Barta's bound for the Heisenberg model on a 20-site fragment of the square lattice

For 20 spins 1/2, H = Σ Sᵢ·Sⱼ over 29 bonds: the path 4–5–…–10, the path 11–12–…–17, 1–2, 1–6, 2–3, 2–7, 3–8, 4–11, 5–12, 6–13, 7–14, 8–15, 9–16, 10–17, 13–18, 14–19, 15–20, 18–19, 19–20. Bound the lowest energy E with total Sᶻ = 0, and the step from E to the lowest energy with Sᶻ = 1.

Bounds are rounded outwards (lower ones down, upper ones up) unless marked “about”. Errors and the step's range come from the printed bounds.

Rotating the sublattice {1,3,5,7,9,11,13,15,17,19} by π about z (Marshall) makes every exchange element −1/2, so E ≥ min Hψ/ψ for any ψ > 0 on the 184,756 configurations with 10 spins down. By Lieb–Mattis the ground state has spin (10 − 10)/2 = 0, so E is its energy. If a counts antiparallel bonds, ψ = 1 has Hψ/ψ = 7.25 − a. As a is at most 29 and averages 29×2×10×10/(20×19) = 290/19, −21.75 ≤ E ≤ −8.013.

Take ψ = tᵃ with t = 1.27. Exchanging an antiparallel bond's spins adds −½t^(the change in a) to the diagonal energy. The worst configuration at 13 of the 24 values of a:
a | configurations | down spins of the worst | Hψ/ψ
29 | 2 | {1,3,5,7,9,11,13,15,17,19} | −7.25 − ½(2t⁻² + 8t⁻³ + 6t⁻⁴ + 6t⁻⁵ + 7t⁻⁶) ≥ −12.719
26 | 16 | {1,3,5,7,9,11,13,15,16,19} | −5.75 − ½(t³ + t + 2t⁻² + 7t⁻³ + 6t⁻⁴ + 4t⁻⁵ + 5t⁻⁶) ≥ −12.093
24 | 208 | {2,5,6,8,10,11,13,15,16,19} | −4.75 − ½(4 + 2t⁻¹ + 8t⁻² + 10t⁻³) ≥ −12.459
23 | 438 | {1,3,5,9,11,13,14,15,17,19} | −4.25 − ½(t⁶ + 4t⁻¹ + 8t⁻² + 8t⁻³ + 2t⁻⁴) ≥ −12.740
22 | 1114 | {1,3,5,7,10,11,14,15,16,18} | −3.75 − ½(2t² + t + 3 + 4t⁻¹ + 7t⁻² + 5t⁻³) ≥ −12.464
20 | 5028 | {1,3,5,6,10,11,14,15,16,18} | −2.75 − ½(3t² + t + 5 + 7t⁻¹ + 4t⁻²) ≥ −12.301
18 | 15,358 | {1,3,4,10,12…16,18} | −1.75 − ½(2t⁴ + 2t² + 2t + 4 + 6t⁻¹ + 2t⁻²) ≥ −12.217
16 | 27,760 | {2,4,6,7,10,11,13,14,15,16} | −0.75 − ½(t⁵ + t⁴ + 3t² + 5t + 2 + 3t⁻¹ + t⁻²) ≥ −11.789
14 | 26,130 | {2,4,6,7,10,11,13,14,17,19} | 0.25 − ½(2t⁶ + 2t³ + 6t + 2 + 2t⁻¹) ≥ −11.592
12 | 12,692 | {4,6,7,8,9,11,13,14,15,16} | 1.25 − ½(2t⁵ + 2t⁴ + 2t³ + 2t² + 4t) ≥ −10.857
10 | 3262 | {5…9,12…16} | 2.25 − ½(2t⁵ + 4t⁴ + 4t³) ≥ −10.354
8 | 504 | {1,5,6,9,10,12,13,16,17,18} | 3.25 − ½(2t⁶ + 2t⁵ + 4t³) ≥ −8.347
6 | 20 | {1,4,5,6,10,11,12,13,17,18} | 4.25 − ½(2t⁶ + 4t³) ≥ −4.043
The other values of a give at least −12.736, so E ≥ −12.740.

For comparison, H is the sum of the stars of 2, 3 and 4 bonds around {1,3,5,7,9,11,13,15,17,19}, with the minima −(2 + 2)/4, −(3 + 2)/4 and −(4 + 2)/4, so E ≥ −4×1 − 3×1.25 − 3×1.5 = −12.25.

The eigenvector certifies −11.17899 ≤ E ≤ −11.17898. Barta's and Rayleigh's bounds, each optimized, with parameters counted after symmetry and errors relative to that upper end:
  tᵃ (1 parameter, 0.3 s): −12.739 (14%) and −10.480 (6.3%)
  a factor per bond (10 parameters, 0.5 s): −12.162 (8.8%) and −10.679 (4.5%)
  + pairs at distance 2 (22 parameters, 1 s): −11.930 (6.7%) and −11.010 (1.5%)
  + all pairs (50 parameters, 4 s): −11.632 (4.1%) and −11.115 (0.57%)
Rayleigh's best t is about 1.418, and at its unrounded value Barta's bound is about −17.3.

With 9 spins down, such functions give [−11.342, −10.736]. So by them alone the singlet–triplet gap lies between −11.342 + 11.115 = −0.227 and −10.736 + 11.632 = 0.896, which doesn't even show its sign. That sector's eigenvector certifies [−10.78685, −10.78684], and the two eigenvectors narrow the difference to [0.39213, 0.39215].